Is there a gap in a qutrit chain with the move 02 ↔ 11?

Each site of an infinite chain has the states |0⟩, |1⟩, |2⟩, and H = Σhᵢ, where hᵢ acts on 2 consecutive sites as 2P₁ + P₂, with orthogonal projectors on
P₁: |02⟩ − 2|11⟩
P₂: the span of |10⟩, |22⟩
Bound Δ, the infimum of the positive spectrum over all finite defects and domain walls between zero-energy states.

All bounds are rounded outwards (lower ones down, upper ones up). The percentage width comes from the printed bounds.

The moves conserve the count N(1) + 2N(2). Up to period 3, the repeating patterns on which no term acts are 0, 12 and 012.

Upper bounds. H maps a finite defect in such patterns only to other shapes and positions of it, and any positive level among these is at least Δ. A search of thousands of defects for low levels gave these examples:
- …000 1 000… cannot move. On it H = 1.
- …000 22 000… and …000 112 000… form a closed class, which stays in place. On it 5H = [[7,−4], [−4,8]]. Here the lowest level is (15 − √65)/10 ≤ 0.6938.
- …000 2 000… and …000 11 000… form a closed class, which stays in place. On it 5H = [[2,−4], [−4,13]]. Here the lowest level is (15 − √185)/10 ≤ 0.139853.

On 3 sites, h₁+h₂ splits the strings on which it acts into connected classes:
002 011 (and 1 more with this spectrum): [[2,−4], [−4,8]]/5, eigenvalues 0, 2
010 (and 6 more with this spectrum): 1
020 110: [[2,−4], [−4,13]]/5, characteristic polynomial 5x² − 15x + 2, eigenvalues (15 − √185)/10, (15 + √185)/10
021 102 111: [[2,0,−4], [0,7,−4], [−4,−4,16]]/5, characteristic polynomial 25x³ − 125x² + 126x − 16, eigenvalues 0.148, 1.18, 3.68
022 112: [[7,−4], [−4,8]]/5, characteristic polynomial 5x² − 15x + 8, eigenvalues (15 − √65)/10, (15 + √65)/10
222: 2

Lower bounds. Let εₘ be the least nonzero level of m consecutive terms with open ends. Terms more than 1 apart commute, so their products are ≥ 0, and ‖h‖ ≤ 2. Squaring the block and adding its translates, as Knabe did, then gives Δ ≥ (mεₘ − 2)/(m − 1), which no length below makes positive. More flexibly, a semidefinite program makes Σᵢⱼhᵢhⱼ/(m − |i − j|) − γΣhᵢ/m + Y⊗1 − 1⊗Y ≥ 0 on the block, where Y acts on the excited states of m − 1 terms, within each class of strings that they connect. Over all translates Y cancels and only distant products are missing, so H² ≥ γH and Δ ≥ γ.
m | largest matrix | εₘ ≥ | in the class of | unknowns in Y | γ | seconds
2 | 3 | 0.1398 | 020 | 3 | fails (≈ −1.5) | 0.02
3 | 5 | 0.1398 | 0020 | 22 | 0.139852 | 0.2
4 | 8 | 0.1398 | 00020 | – | not run | 0.04
5 | 13 | 0.1398 | 000020 | – | not run | 0.1
6 | 21 | 0.1398 | 0000020 | – | not run | 0.2
7 | 34 | 0.1398 | 00000020 | – | not run | 0.5

What mattered at m = 3. Each version of that inequality is limited by a worst block state (uncertified), whose products at distance 0, 1, … add up to about the best γ, in units of its energy. With Y = 0 it has ≈0, 53, 47% of its energy on successive terms (averaged over degenerate states), whereas Y forces equal shares.
version | % of its energy in the leading parts of h | products by distance | γ
Y = 0 | P₁: 85, P₂: 15 | 1.850, −2.532, ≈0 | none
no products beyond distance 1 | P₁: 68, P₂: 32 | 1.684, −1.717 | none
full | P₂: 68, P₁: 32 | 1.316, −1.176, ≈0 | 0.139852

So 0.139852 ≤ Δ ≤ 0.139853, a width of under 0.001% of the upper bound.